Which importance score picks the best cubic operators

Example 1: trans-diazene with its N3–H4 bond stretched to 1.75 Å, in 6-31G

trans-diazene (H₂N₂, SMILES [H]/N=N/[H], with its heavy atoms numbered from the left), with its N3–H4 bond stretched from 1.04 to 1.75 Å. Its nuclei are fixed at these points, in Å:
H1 −0.627 −1.265 0
N2 0.174 −0.609 0
N3 −0.243 0.553 0
H4 1.111 1.661 0
We keep 12 electrons in 20 localized RHF/6-31G orbitals, and freeze 4 core electrons. Filled in Hartree–Fock: 1 = σ(H1–N2), 2 = sp(N2), 3 = σ(N2–N3), 4 = πz(N2–N3), 5 = sp(N3), 6 = σ(N3–H4). Empty: 7 = σ*(H1–N2), 8 = σ*(N2–N3), 9 = πz*(N2–N3), 10 = σ*(N3–H4). Outer (empty, and beyond the valence shells): 11 = s on H1; 12–15 = s, px, py, pz on N2; 16–19 = s, px, py, pz on N3; 20 = s on H4.

H is the Hamiltonian in these orbitals, defined by its integrals rounded to doubles, and E₀ is its lowest singlet energy, in this finite basis and not the continuum. Energies are in millihartree, measured from the Hartree–Fock energy, rounded to −109.80788 hartree. Hartree–Fock means the solution that our iterations reach, which need not be the lowest. Bounds are proved, rounding errors included, and other numbers are only computed. The bounds are rounded outwards, and the windows between them come from the printed numbers. A solve can stop short of its optimum, usually by under 0.1 millihartree, so two solves of the same program can differ slightly.

A lower bound L comes from a semidefinite program that writes H − L as a sum of squares, plus terms that vanish at this electron number and spin. The P, Q and G conditions supply the squares O†O in which O is a sum of terms a_p a_q (P), of terms a†_p a†_q (Q), or of terms a†_p a_q and a constant (G). The T2′ condition supplies (C + u)†(C + u) + (C + v)(C + v)†, whose three-body parts cancel. Here C is a sum of cubic terms a†_p a_q a_r, and u and v are sums of single annihilators. We use the doublet part of T2′, in which C has spin ½ and is a sum of terms E_pq a_r, where E_pq = a†_p↑ a_q↑ + a†_p↓ a_q↓. The dual program minimizes the energy over one- and two-electron density matrices that give the vanishing terms a zero mean and no allowed square a negative one. No real state need have these relaxed density matrices. A square's mean is a quadratic form in its coefficients, so each condition says that this form's matrix has no negative eigenvalue. To write it, we normal-order the terms with respect to Hartree–Fock, and count distinct products of spin-orbital operators as orthonormal.

An upper bound comes from a trial state, for which we try two or more choices of orbitals and starting point, suggested by a rough solve with T2′, and keep the most promising. Apart from the bound, we compute the state's second-order perturbation correction, from a random sample of its terms if there are too many to sum.

A selected-CI trial state of about 1 million determinants in localized orbitals gives E₀ ≤ −298.3, and second-order perturbation theory would lower its energy by 0.56. P, Q and G give E₀ ≥ −370.8, so the window between the bounds is 72.5 wide.

The whole T2′ matrix has rows for 20³ = 8000 index triples pqr. It gives E₀ ≥ −302.0, a window of 3.7. We now start from no triples, and add them in batches. In each round every score below proposes the remaining triples that it ranks highest, we solve with each proposal, and we keep the one that gains most. The batches' sizes are drawn at random, first as 2% to 4% of all triples and then as 45% to 90% of those that we have, and rounded to one figure. We stop once we have 97% of the whole matrix's gain, or when the next batch, before rounding, would take us past 70% of its triples. The triples pqr and prq go together, with the larger of their scores. We work out the scores with energies in hartree, and add 10⁻⁷ d_p d_q d_r to break ties. Here d_p is how far the trial state's occupation of p lies from Hartree–Fock's, and Γ_ps,qr = Σ_στ ⟨a†_pσ a†_sτ a_rτ a_qσ⟩ is the two-electron density matrix.
- least change: the least of d_p, d_q and d_r.
- occupied indices: how many of p, q and r are occupied in Hartree–Fock.
- occupied annihilators: how many of q and r are occupied in Hartree–Fock.
- exchange: the exchange integral (pq|qp) times d_r.
- relaxed Γ: the sum of Γ_ps,qr² over s in the present relaxed density matrices, for p and s different from q and r.
- discrepancy: the sum over s of the squared difference between the present relaxed Γ_ps,qr and the trial state's.
- weighted eigenvectors: the triple's diagonal element in the whole T2′ matrix at the present relaxed density matrices, times its squared coefficient in the ten lowest eigenvectors, each weighted by the size of its eigenvalue, and averaged over pqr and prq.

In order of the orbitals, d = 0.038, 0.050, 0.028, 0.104, 0.040, 0.214, 0.032, 0.032, 0.102, 0.252, 0.002, 0.006, 0.009, 0.004, 0.006, 0.008, 0.008, 0.006, 0.005, 0.002.

Before trying a change, we find the lowest and the fifth-lowest eigenvalue of the enlarged T2′ matrix at the present relaxed density matrices, in thousandths. A negative eigenvalue is a violation, and any above −0.05 is shown as 0. For each proposal we also give its two highest triples, and its commonest patterns. A pattern such as e†ff says that p is an empty valence orbital and q and r are filled, and o is outer.

Round 1, with a batch of at most 200 triples.
score | highest triples | patterns | lowest eigenvalue | fifth
least change | (10,10,10) (6,10,10) | f†fe 30%, f†ff 27%, e†fe 16% | −15.7 | −8.1
occupied indices | (6,6,6) (4,6,6) | f†ff 100% | −6.4 | −1.6
occupied annihilators | (10,6,6) (6,6,6) | f†ff 56%, e†ff 40% | −8.4 | −0.6
exchange | (3,10,3) (5,10,5) | o†fo 20%, o†eo 20%, f†ff 18% | −14.2 | −0.3
relaxed Γ | (6,10,10) (10,6,6) | e†ff 39%, f†ee 27%, o†ff 12% | −12.8 | −3.9
discrepancy | (5,5,2) (1,2,1) | f†ff 40%, e†ff 19%, f†fe 18% | −13.1 | −4.3
weighted eigenvectors | (10,6,6) (6,10,10) | e†ff 28%, f†ee 26%, f†ff 14% | −19.3 | −8.5
Gains (here and below, from the unrounded bounds), largest first: weighted eigenvectors 3.4, relaxed Γ 2.8, discrepancy 2.1, least change 1.1, exchange 0.70, occupied annihilators 0.47, occupied indices 0.20.
The best proposal makes 200 triples and gives E₀ ≥ −367.4, a window of 69.1.

Round 2, with a batch of at most 200 triples.
score | highest triples | patterns | lowest eigenvalue | fifth
least change | (4,10,6) (4,6,6) | f†ff 46%, f†fe 39% | −8.2 | −5.3
occupied indices | (4,6,6) (6,4,4) | f†ff 94% | −9.0 | −5.8
occupied annihilators | (4,6,6) (10,4,4) | f†ff 60%, e†ff 29%, o†ff 11% | −6.1 | −4.5
exchange | (3,10,3) (5,10,5) | o†fo 26%, o†eo 20%, f†fe 17% | −7.5 | −5.1
relaxed Γ | (7,4,1) (13,2,2) | o†ff 28%, f†eo 24%, e†ff 18% | −8.3 | −5.5
discrepancy | (1,2,1) (5,6,5) | f†ff 46%, f†fe 20%, e†ff 15% | −9.9 | −5.9
weighted eigenvectors | (2,4,2) (2,9,2) | f†eo 24%, e†ff 16%, f†ff 14% | −12.8 | −7.7
Gains, largest first: weighted eigenvectors 11.7, relaxed Γ 8.8, discrepancy 7.3, exchange 6.8, occupied indices 4.9, occupied annihilators 3.4, least change 3.3.
The best proposal makes 399 triples and gives E₀ ≥ −355.7, a window of 57.4.

Round 3, with a batch of at most 200 triples.
score | highest triples | patterns | lowest eigenvalue | fifth
least change | (4,10,6) (4,6,6) | f†ff 38%, f†fe 34%, e†fe 16% | −4.1 | −2.7
occupied indices | (4,6,6) (6,4,4) | f†ff 81%, f†fe 17% | −4.8 | −2.8
occupied annihilators | (4,6,6) (6,4,4) | f†ff 62%, e†ff 20%, o†ff 18% | −2.9 | −1.9
exchange | (3,10,3) (8,10,8) | o†fo 32%, o†eo 24%, f†fe 12% | −4.4 | −3.2
relaxed Γ | (16,5,4) (15,4,2) | f†eo 35%, o†ff 35%, e†ff 10% | −6.4 | −3.8
discrepancy | (3,3,2) (1,6,1) | f†ff 36%, f†eo 20%, f†fe 16% | −5.8 | −3.4
weighted eigenvectors | (8,10,10) (6,10,3) | f†eo 30%, f†fe 17%, o†ff 14% | −9.2 | −5.0
Gains, largest first: relaxed Γ 11.6, weighted eigenvectors 11.5, exchange 6.7, discrepancy 6.7, occupied indices 3.5, least change 2.6, occupied annihilators 2.6.
The best proposal makes 599 triples and gives E₀ ≥ −344.1, a window of 45.8.

Round 4, with a batch of at most 400 triples.
score | highest triples | patterns | lowest eigenvalue | fifth
least change | (4,10,6) (4,6,6) | f†fe 36%, e†fe 26%, f†ff 19% | −6.5 | −4.9
occupied indices | (4,6,6) (6,4,4) | f†ff 40%, f†fe 39%, f†fo 11% | −7.7 | −4.2
occupied annihilators | (4,6,6) (6,4,4) | o†ff 51%, f†ff 40% | −4.2 | −3.0
exchange | (3,10,3) (8,10,8) | o†fo 34%, o†eo 24% | −5.6 | −3.6
relaxed Γ | (2,14,13) (3,12,8) | o†ff 27%, f†eo 25%, f†oo 17% | −6.1 | −3.4
discrepancy | (3,3,2) (3,10,3) | o†ff 24%, f†ff 21%, f†fe 18% | −8.0 | −4.8
weighted eigenvectors | (8,10,10) (6,5,5) | f†fe 22%, f†ff 18%, e†fe 12% | −11.5 | −6.7
Gains, largest first: weighted eigenvectors 14.6, relaxed Γ 11.8, discrepancy 11.6, exchange 10.4, occupied annihilators 7.9, occupied indices 6.5, least change 5.8.
The best proposal makes 999 triples and gives E₀ ≥ −329.6, a window of 31.3.

Round 5, with a batch of at most 800 triples.
score | highest triples | patterns | lowest eigenvalue | fifth
least change | (2,6,4) (6,9,2) | f†fe 18%, f†fo 13%, e†fe 12% | −2.7 | −1.9
occupied indices | (2,6,4) (4,6,5) | f†fo 50%, o†ff 18%, f†fe 18% | −2.2 | −1.7
occupied annihilators | (2,6,4) (10,5,4) | o†ff 34%, f†fe 13%, f†ff 11% | −3.3 | −2.1
exchange | (3,10,3) (20,20,10) | o†fo 22%, o†eo 18%, f†fo 14% | −3.5 | −2.8
relaxed Γ | (13,4,1) (14,4,3) | f†oo 26%, o†ff 26%, f†eo 20% | −4.0 | −2.6
discrepancy | (3,10,3) (3,9,3) | f†oo 29%, o†ff 24%, f†eo 17% | −3.4 | −2.6
weighted eigenvectors | (4,19,4) (10,19,6) | f†oo 13%, f†eo 12%, o†ff 11% | −5.0 | −3.6
Gains, largest first: weighted eigenvectors 12.5, relaxed Γ 11.0, exchange 10.4, discrepancy 9.9, occupied annihilators 8.4, least change 5.4, occupied indices 5.4.
The best proposal makes 1799 triples and gives E₀ ≥ −317.1, a window of 18.8.

Round 6, with a batch of at most 1000 triples.
score | highest triples | patterns | lowest eigenvalue | fifth
least change | (9,10,5) (4,6,5) | f†fo 19%, e†fo 13%, o†fe 11% | −1.5 | −1.0
occupied indices | (4,6,5) (1,6,4) | f†fo 62%, o†ff 18% | −1.0 | −0.7
occupied annihilators | (4,6,5) (1,6,4) | f†fo 25%, e†fo 19%, o†fe 19% | −1.4 | −1.0
exchange | (20,20,10) (11,11,10) | o†fo 23%, o†eo 16%, f†fo 11% | −2.2 | −1.8
relaxed Γ | (19,4,2) (19,4,1) | f†oo 29%, o†ff 16%, f†eo 14% | −1.7 | −1.3
discrepancy | (3,9,3) (19,4,2) | f†oo 29%, o†ff 17%, f†fo 13% | −1.8 | −1.3
weighted eigenvectors | (6,13,6) (16,17,5) | o†fo 16%, f†fo 11%, e†fo 11% | −2.9 | −2.2
Gains, largest first: weighted eigenvectors 10.8, exchange 7.5, discrepancy 7.3, relaxed Γ 6.9, occupied annihilators 5.4, least change 4.5, occupied indices 4.5.
The best proposal makes 2799 triples and gives E₀ ≥ −306.3, a window of 8.0.

Round 7, with a batch of at most 2000 triples.
score | highest triples | patterns | lowest eigenvalue | fifth
least change | (9,10,5) (4,6,5) | f†fo 16%, o†fo 15%, o†oo 11% | −0.9 | −0.5
occupied indices | (4,6,5) (3,6,4) | f†fo 26%, o†fo 20%, e†fo 15% | −1.0 | −0.6
occupied annihilators | (4,6,5) (10,4,3) | o†fo 33%, f†fo 26%, e†fo 16% | −1.0 | −0.7
exchange | (20,20,10) (11,11,10) | o†fo 21%, o†eo 17%, f†fo 12% | −1.0 | −0.8
relaxed Γ | (10,9,1) (5,19,15) | f†fo 18%, f†oo 16%, o†fo 15% | −0.8 | −0.7
discrepancy | (5,19,15) (1,19,15) | o†fo 18%, f†fo 16%, f†oo 16% | −1.0 | −0.8
weighted eigenvectors | (1,19,1) (9,10,5) | o†fo 25%, e†fo 10%, f†fo 10% | −1.2 | −0.9
Gains, largest first: weighted eigenvectors 3.6, discrepancy 3.4, exchange 3.2, relaxed Γ 3.1, occupied annihilators 2.9, occupied indices 2.8, least change 2.3.
The best proposal makes 4799 triples and gives E₀ ≥ −302.7, a window of 4.4.

So 60% of the triples gain 68.1 of the possible 68.8, or 99%.

Example 2: hydrazoic acid with its N1–N2–N3 angle at 105°, in 6-31G

The definitions and methods carry over from above, with every symbol now referring to this example.

Hydrazoic acid (HN₃, SMILES N=[N+]=[N-], with its heavy atoms numbered from the left), with its N1–N2–N3 angle set to 105°. Its nuclei are fixed at these points, in Å:
N1 0.199 −0.855 0
N2 −0.455 0.135 0
N3 0.287 0.973 0
H −0.215 −1.77 0
We keep 16 electrons in 26 localized RHF/6-31G orbitals, and freeze 6 core electrons. Filled in Hartree–Fock: 1 = sp(N1), 2 = σ(N1–N2), 3 = πz(N1–N2), 4 = σ(N1–H), 5 = sp(N2), 6 = σ(N2–N3), 7 = πz(N2–N3), 8 = sp(N3). Empty: 9 = σ*(N1–N2), 10 = πz*(N1–N2–N3), 11 = σ*(N1–H), 12 = π*(N2–N3), 13 = σ*(N2–N3). Outer (empty, and beyond the valence shells): 14–17 = s, px, py, pz on N1; 18–21 = s, px, py, pz on N2; 22–25 = s, px, py, pz on N3; 26 = s on H.

Energies are in millihartree, measured from the Hartree–Fock energy, rounded to −163.57651 hartree.

A selected-CI trial state of about 500,000 determinants in localized orbitals gives E₀ ≤ −332.3, and second-order perturbation theory would lower its energy by 6.6. P, Q and G give E₀ ≥ −469.4, so the window between the bounds is 137.1 wide.

The whole T2′ matrix has rows for 26³ = 17576 index triples pqr. It gives E₀ ≥ −345.3, a window of 13.0. We now start from no triples, and add them in batches.
- amplitudes: the sum over s of the squared first-order amplitude (pq|sr)/(|f_p − f_q| + |f_s − f_r|), with f the diagonal of the spin-averaged Fock matrix, when q and r are occupied and p and s empty or the reverse.
- eigenvectors: the squared coefficient of the triple in the ten lowest eigenvectors of the whole T2′ matrix at the present relaxed density matrices, each weighted by the size of its eigenvalue, and averaged over pqr and prq.

In order of the orbitals, d = 0.041, 0.030, 0.064, 0.027, 0.099, 0.019, 0.084, 0.033, 0.025, 0.123, 0.025, 0.129, 0.021, 0.006, 0.010, 0.003, 0.009, 0.005, 0.006, 0.003, 0.006, 0.008, 0.003, 0.004, 0.008, 0.002.

Round 1, with a batch of at most 600 triples.
score | highest triples | patterns | lowest eigenvalue | fifth
least change | (12,12,12) (10,12,12) | f†ff 40%, f†fe 30%, e†ff 15% | −26.7 | −15.0
occupied indices | (5,5,5) (5,7,5) | f†ff 85%, f†fe 10% | −15.9 | −4.5
occupied annihilators | (12,5,5) (10,5,5) | f†ff 59%, e†ff 35% | −14.9 | −2.8
amplitudes | (10,3,3) (3,10,10) | f†eo 26%, o†ff 23%, e†ff 22% | −9.3 | −5.5
relaxed Γ | (7,12,10) (10,7,5) | e†ff 28%, f†ee 19%, o†ff 17% | −15.6 | −8.7
discrepancy | (6,12,6) (2,12,2) | f†ff 33%, f†fe 23%, e†ff 17% | −25.4 | −13.1
eigenvectors | (10,10,3) (12,12,3) | f†fe 33%, f†ff 27%, e†fe 19% | −30.1 | −15.2
Gains (here and below, from the unrounded bounds), largest first: eigenvectors 16.2, discrepancy 11.6, relaxed Γ 9.8, least change 5.9, amplitudes 5.5, occupied indices 2.2, occupied annihilators 1.4.
The best proposal makes 600 triples and gives E₀ ≥ −453.2, a window of 120.9.

Round 2, with a batch of at most 300 triples.
score | highest triples | patterns | lowest eigenvalue | fifth
least change | (12,5,5) (7,12,12) | f†ff 44%, e†ff 25%, f†fe 23% | −5.8 | −3.3
occupied indices | (7,5,5) (3,5,5) | f†ff 100% | −4.7 | −2.0
occupied annihilators | (12,5,5) (10,7,5) | f†ff 51%, e†ff 46% | −6.7 | −4.3
amplitudes | (12,5,5) (10,7,5) | f†eo 28%, o†ff 24%, e†ff 21% | −12.0 | −7.0
relaxed Γ | (10,7,5) (12,5,5) | e†ff 31%, o†ff 20%, f†ee 18% | −12.5 | −7.7
discrepancy | (6,12,6) (2,12,2) | e†ff 31%, f†ff 22%, e†fe 13% | −10.0 | −4.7
eigenvectors | (5,6,5) (6,6,6) | f†ff 20%, f†fe 17%, o†eo 13% | −10.9 | −6.5
Gains, largest first: relaxed Γ 18.8, amplitudes 17.7, eigenvectors 11.7, discrepancy 11.3, occupied annihilators 6.3, least change 4.8, occupied indices 3.2.
The best proposal makes 900 triples and gives E₀ ≥ −434.4, a window of 102.1.

Round 3, with a batch of at most 400 triples.
score | highest triples | patterns | lowest eigenvalue | fifth
least change | (7,12,5) (7,5,5) | f†ff 50%, f†fe 22%, e†ff 14% | −3.8 | −2.4
occupied indices | (7,5,5) (3,5,5) | f†ff 88% | −4.7 | −2.3
occupied annihilators | (7,5,5) (12,5,3) | f†ff 60%, e†ff 32% | −4.7 | −2.5
amplitudes | (7,25,10) (1,15,10) | f†eo 35%, o†ff 28%, f†oo 18% | −7.1 | −3.7
relaxed Γ | (9,6,6) (19,6,5) | f†eo 36%, o†ff 27%, e†ff 16% | −8.1 | −4.7
discrepancy | (6,12,6) (2,12,2) | f†fo 24%, f†ff 20%, e†fe 10% | −5.4 | −3.4
eigenvectors | (5,6,5) (7,7,6) | f†fe 22%, f†ff 20%, e†fe 14% | −7.1 | −4.3
Gains, largest first: relaxed Γ 21.0, amplitudes 17.8, eigenvectors 12.5, discrepancy 11.0, occupied annihilators 6.5, occupied indices 5.6, least change 4.9.
The best proposal makes 1300 triples and gives E₀ ≥ −413.4, a window of 81.1.

Round 4, with a batch of at most 600 triples.
score | highest triples | patterns | lowest eigenvalue | fifth
least change | (7,12,5) (7,5,5) | f†ff 33%, f†fe 31%, e†fe 17% | −3.6 | −2.9
occupied indices | (7,5,5) (3,5,5) | f†ff 58%, f†fe 27% | −5.1 | −2.8
occupied annihilators | (7,5,5) (3,5,5) | f†ff 54%, o†ff 26%, e†ff 20% | −3.5 | −2.6
amplitudes | (7,25,12) (5,19,12) | f†eo 36%, o†ff 27%, f†oo 23% | −4.4 | −2.4
relaxed Γ | (1,25,10) (2,21,10) | o†ff 30%, f†eo 26%, f†oo 13% | −5.1 | −3.4
discrepancy | (6,12,6) (2,12,2) | f†fo 28%, f†ff 17%, o†fe 14% | −5.9 | −3.7
eigenvectors | (6,6,4) (5,6,5) | f†fe 19%, f†ff 18%, e†fe 12% | −7.8 | −5.1
Gains, largest first: relaxed Γ 18.4, eigenvectors 15.8, discrepancy 14.5, amplitudes 12.7, occupied annihilators 9.4, occupied indices 8.0, least change 6.7.
The best proposal makes 1900 triples and gives E₀ ≥ −395.0, a window of 62.7.

Round 5, with a batch of at most 900 triples.
score | highest triples | patterns | lowest eigenvalue | fifth
least change | (7,12,5) (7,5,5) | f†fe 34%, e†fe 24%, f†ff 23% | −4.4 | −3.1
occupied indices | (7,5,5) (3,5,5) | f†ff 39%, f†fe 33%, f†fo 19% | −6.0 | −3.4
occupied annihilators | (7,5,5) (3,5,5) | o†ff 53%, f†ff 39% | −3.4 | −2.7
amplitudes | (12,7,4) (4,12,12) | f†eo 34%, f†oo 33%, o†ff 25% | −2.1 | −1.3
relaxed Γ | (5,24,24) (18,8,5) | o†ff 22%, f†eo 21%, f†oo 17% | −4.5 | −2.7
discrepancy | (6,12,6) (2,12,2) | f†fo 28%, f†ff 14%, o†fe 13% | −6.6 | −3.6
eigenvectors | (6,6,4) (4,6,4) | f†ff 16%, f†fe 15%, o†fo 12% | −9.2 | −5.6
Gains, largest first: eigenvectors 19.2, relaxed Γ 13.6, discrepancy 13.5, occupied annihilators 9.3, occupied indices 8.8, least change 8.2, amplitudes 6.7.
The best proposal makes 2799 triples and gives E₀ ≥ −375.8, a window of 43.5.

Round 6, with a batch of at most 2000 triples.
score | highest triples | patterns | lowest eigenvalue | fifth
least change | (7,12,1) (7,5,1) | f†fo 15%, f†fe 14%, f†ff 10% | −2.6 | −1.9
occupied indices | (7,5,1) (5,8,7) | f†fo 55%, o†ff 17%, f†fe 14% | −2.5 | −1.4
occupied annihilators | (7,5,1) (10,5,4) | o†ff 24%, f†fo 16%, e†fo 13% | −3.6 | −2.8
amplitudes | (12,7,4) (4,12,12) | f†oo 43%, f†eo 30%, o†ff 22% | −2.4 | −1.6
relaxed Γ | (25,7,4) (15,7,3) | f†oo 27%, f†eo 20%, o†ff 18% | −3.3 | −2.6
discrepancy | (12,9,4) (9,12,8) | f†fo 22%, o†ff 16%, f†oo 15% | −3.8 | −2.5
eigenvectors | (19,12,12) (25,25,17) | o†fo 24%, e†fo 14%, f†fo 10% | −3.8 | −3.2
Gains, largest first: discrepancy 15.5, relaxed Γ 15.2, eigenvectors 14.7, occupied annihilators 13.3, amplitudes 9.0, occupied indices 8.3, least change 8.0.
The best proposal makes 4798 triples and gives E₀ ≥ −360.3, a window of 28.0.

Round 7, with a batch of at most 3000 triples.
score | highest triples | patterns | lowest eigenvalue | fifth
least change | (7,12,1) (7,5,1) | f†fo 15%, e†fo 11%, o†fo 11% | −2.1 | −1.2
occupied indices | (7,5,1) (3,5,1) | f†fo 38%, e†fo 15%, o†fe 13% | −1.8 | −1.0
occupied annihilators | (7,5,1) (3,5,1) | f†fo 32%, e†fo 21%, o†fe 19% | −2.1 | −1.2
amplitudes | (4,17,14) (5,21,12) | f†oo 29%, f†eo 17% | −2.2 | −1.1
relaxed Γ | (5,21,12) (4,13,10) | f†oo 24%, f†eo 15%, f†fo 14% | −2.3 | −1.3
discrepancy | (2,25,23) (1,21,17) | f†oo 18%, f†fo 17%, o†fe 12% | −2.5 | −1.6
eigenvectors | (18,12,12) (18,18,5) | o†fo 33%, o†eo 17%, e†fo 16% | −2.7 | −2.1
Gains, largest first: eigenvectors 10.3, discrepancy 10.1, relaxed Γ 8.7, occupied annihilators 6.4, least change 5.8, amplitudes 5.7, occupied indices 5.6.
The best proposal makes 7798 triples and gives E₀ ≥ −350.1, a window of 17.8.

So 44% of the triples gain 119.3 of the possible 124.1, or 96%.

Example 3: silylamine with its N–H4 bond stretched to 1.30 Å, in 6-31G

The definitions and methods carry over from above, with every symbol now referring to this example.

Silylamine (H₅NSi, SMILES N[SiH3]), with its N–H4 bond stretched from 1.01 to 1.30 Å. Its nuclei are fixed at these points, in Å:
N 0.076 −0.028 −1.135
Si −0.002 −0.001 0.586
H3 −0.26 −0.844 −1.621
H4 −0.268 1.039 −1.792
H5 0.638 −1.243 1.012
H6 −1.358 0.064 1.155
H7 0.74 1.195 0.978
We keep 14 electrons in 26 localized RHF/6-31G orbitals, and freeze 12 core electrons. Filled in Hartree–Fock: 1 = sp(N), 2 = σ(N–Si), 3 = σ(N–H3), 4 = σ(N–H4), 5 = σ(Si–H5), 6 = σ(Si–H6), 7 = σ(Si–H7). Empty: 8 = σ*(N–Si), 9 = σ*(N–H3), 10 = σ*(N–H4), 11 = σ*(Si–H5), 12 = σ*(Si–H6), 13 = σ*(Si–H7). Outer (empty, and beyond the valence shells): 14–17 = s, px, py, pz on N; 18–21 = s, px, py, pz on Si; 22 = s on H3; 23 = s on H4; 24 = s on H5; 25 = s on H6; 26 = s on H7.

Energies are in millihartree, measured from the Hartree–Fock energy, rounded to −346.15777 hartree.

A selected-CI trial state of about 1 million determinants in localized orbitals gives E₀ ≤ −206.1, and second-order perturbation theory would lower its energy by 1.4. P, Q and G give E₀ ≥ −265.9, so the window between the bounds is 59.8 wide.

The whole T2′ matrix has rows for 26³ = 17576 index triples pqr. It gives E₀ ≥ −209.1, a window of 3.0. We now start from no triples, and add them in batches.
- median change: the median of d_p, d_q and d_r.
- product: d_p d_q d_r.
- integrals: the sum of (pq|sr)² over s ≠ r.
- random: a random number.

In order of the orbitals, d = 0.030, 0.028, 0.028, 0.055, 0.028, 0.028, 0.028, 0.023, 0.023, 0.050, 0.024, 0.029, 0.024, 0.004, 0.015, 0.004, 0.005, 0.002, 0.004, 0.003, 0.002, 0.002, 0.002, 0.003, 0.003, 0.003.

Round 1, with a batch of at most 400 triples.
score | highest triples | patterns | lowest eigenvalue | fifth
median change | (4,4,4) (4,10,4) | f†fe 20%, f†ff 13% | −5.5 | −3.6
product | (4,4,4) (4,10,4) | f†ff 32%, f†fe 26%, e†fe 15% | −7.6 | −3.8
integrals | (2,8,2) (4,10,10) | f†fo 14%, f†fe 12%, o†fo 10% | −7.9 | −3.1
relaxed Γ | (10,4,4) (4,10,10) | e†ff 39%, f†ee 38%, o†ff 12% | −13.2 | −9.0
discrepancy | (2,2,1) (3,3,1) | e†ff 38%, f†ee 30%, f†ff 17% | −15.2 | −10.1
random | (16,9,4) (10,22,19) | o†fo 16% | 0 | 0
Gains (here and below, from the unrounded bounds), largest first: relaxed Γ 6.6, discrepancy 6.2, integrals 2.2, median change 0.86, product 0.80, random 0.00.
The best proposal makes 400 triples and gives E₀ ≥ −259.3, a window of 53.2.

Round 2, with a batch of at most 300 triples.
score | highest triples | patterns | lowest eigenvalue | fifth
median change | (4,4,4) (4,10,4) | f†ff 16%, f†fe 13%, e†fe 11% | −6.1 | −4.7
product | (4,4,4) (4,10,4) | f†ff 42%, f†fe 27%, e†fe 14% | −9.2 | −5.3
integrals | (2,8,2) (10,10,4) | f†fo 15%, f†fe 15%, o†eo 12% | −6.9 | −4.7
relaxed Γ | (13,7,1) (9,4,4) | f†eo 31%, e†ff 25%, o†ff 24% | −5.7 | −3.4
discrepancy | (2,2,1) (3,3,1) | f†fe 31%, f†ff 28%, e†ff 17% | −9.0 | −7.4
random | (12,24,18) (11,22,11) | o†fo 17%, o†eo 15%, o†oo 11% | −2.5 | −1.0
Gains, largest first: discrepancy 9.3, integrals 9.0, relaxed Γ 7.3, median change 4.1, product 3.9, random 1.1.
The best proposal makes 699 triples and gives E₀ ≥ −250.0, a window of 43.9.

Round 3, with a batch of at most 300 triples.
score | highest triples | patterns | lowest eigenvalue | fifth
median change | (4,4,4) (1,4,4) | f†fe 17%, f†ff 13%, e†fe 13% | −3.5 | −2.3
product | (4,4,4) (10,10,4) | f†ff 34%, f†fe 27%, e†fe 20% | −3.2 | −2.3
integrals | (10,10,4) (25,25,12) | f†fo 18%, o†fo 13%, o†eo 12% | −3.0 | −1.8
relaxed Γ | (21,2,2) (10,7,4) | f†eo 37%, o†ff 24%, f†oo 13% | −5.4 | −2.4
discrepancy | (5,10,5) (21,2,2) | o†ff 38%, e†ff 19%, f†eo 11% | −3.3 | −2.2
random | (19,17,13) (26,14,2) | o†fo 16%, o†eo 11%, o†oo 10% | −1.1 | −0.6
Gains, largest first: relaxed Γ 9.1, discrepancy 7.4, integrals 6.2, median change 3.3, product 2.6, random 0.87.
The best proposal makes 998 triples and gives E₀ ≥ −240.8, a window of 34.7.

Round 4, with a batch of at most 700 triples.
score | highest triples | patterns | lowest eigenvalue | fifth
median change | (4,4,4) (1,4,4) | e†fe 17%, f†fo 14%, f†fe 12% | −4.0 | −2.8
product | (4,4,4) (10,10,4) | e†fe 29%, f†fe 27%, f†ff 22% | −4.8 | −3.4
integrals | (10,10,4) (25,25,12) | f†fo 15%, o†oo 14%, e†eo 11% | −3.8 | −2.9
relaxed Γ | (3,14,9) (21,1,1) | f†eo 34%, o†ff 31%, f†oo 18% | −4.7 | −2.9
discrepancy | (5,10,5) (12,5,4) | o†ff 33%, f†oo 15%, f†fe 13% | −4.1 | −2.8
random | (18,26,24) (10,15,13) | o†eo 15%, o†fo 13%, o†oo 13% | −1.5 | −0.8
Gains, largest first: integrals 9.5, relaxed Γ 9.3, discrepancy 7.9, median change 5.6, product 4.1, random 2.2.
The best proposal makes 1698 triples and gives E₀ ≥ −231.3, a window of 25.2.

Round 5, with a batch of at most 1000 triples.
score | highest triples | patterns | lowest eigenvalue | fifth
median change | (1,4,4) (12,4,4) | f†fe 14%, e†fe 13%, e†fo 10% | −3.3 | −2.3
product | (1,4,4) (12,4,4) | f†fe 31%, f†ff 25%, e†fe 22% | −4.3 | −3.3
integrals | (13,18,13) (16,23,16) | o†eo 14%, o†fo 13%, o†oo 11% | −2.2 | −1.8
relaxed Γ | (18,1,1) (21,1,1) | f†eo 37%, o†ff 29%, f†oo 23% | −4.4 | −2.5
discrepancy | (9,7,5) (12,5,4) | o†ff 33%, f†oo 25%, f†eo 17% | −3.6 | −2.3
random | (6,13,9) (24,19,3) | o†oo 16%, o†fo 15%, o†eo 11% | −1.3 | −1.0
Gains, largest first: relaxed Γ 8.9, discrepancy 7.3, integrals 5.4, product 4.7, median change 4.2, random 2.3.
The best proposal makes 2697 triples and gives E₀ ≥ −222.5, a window of 16.4.

Round 6, with a batch of at most 2000 triples.
score | highest triples | patterns | lowest eigenvalue | fifth
median change | (1,4,4) (5,4,4) | f†fo 25%, f†fe 14%, e†fo 12% | −3.5 | −2.7
product | (1,4,4) (5,4,4) | f†fe 23%, e†fe 21%, f†ff 12% | −4.7 | −4.0
integrals | (13,18,13) (16,23,16) | o†eo 13%, o†oo 13%, e†eo 12% | −3.3 | −2.8
relaxed Γ | (17,6,4) (20,6,1) | f†oo 28%, f†eo 24% | −3.3 | −2.7
discrepancy | (10,10,6) (17,6,4) | f†eo 17%, f†oo 17%, f†fo 16% | −4.1 | −3.2
random | (10,25,13) (12,18,17) | o†fo 16%, o†oo 15%, o†eo 13% | −1.6 | −1.1
Gains, largest first: integrals 7.3, product 6.8, relaxed Γ 6.6, discrepancy 6.5, median change 4.5, random 2.5.
The best proposal makes 4697 triples and gives E₀ ≥ −215.1, a window of 9.0.

Round 7, with a batch of at most 3000 triples.
score | highest triples | patterns | lowest eigenvalue | fifth
median change | (5,4,4) (7,4,4) | f†fo 33%, f†fe 13%, o†fe 11% | −3.0 | −1.8
product | (5,4,4) (7,4,4) | f†fo 17%, o†fe 14%, e†fo 13% | −3.1 | −2.0
integrals | (2,18,1) (19,21,6) | o†fo 12%, o†eo 12%, o†oo 11% | −2.9 | −1.3
relaxed Γ | (17,6,4) (25,6,4) | f†oo 29%, f†eo 18% | −3.2 | −1.8
discrepancy | (17,6,4) (10,6,3) | f†oo 25%, f†eo 17%, f†fo 13% | −3.4 | −1.9
random | (19,26,1) (25,20,5) | o†fo 16%, o†oo 15%, o†eo 12% | −1.5 | −0.8
Gains, largest first: relaxed Γ 4.4, discrepancy 4.2, integrals 3.7, median change 3.2, product 3.2, random 2.1.
The best proposal makes 7696 triples and gives E₀ ≥ −210.7, a window of 4.6.

So 44% of the triples gain 55.2 of the possible 56.8, or 97%.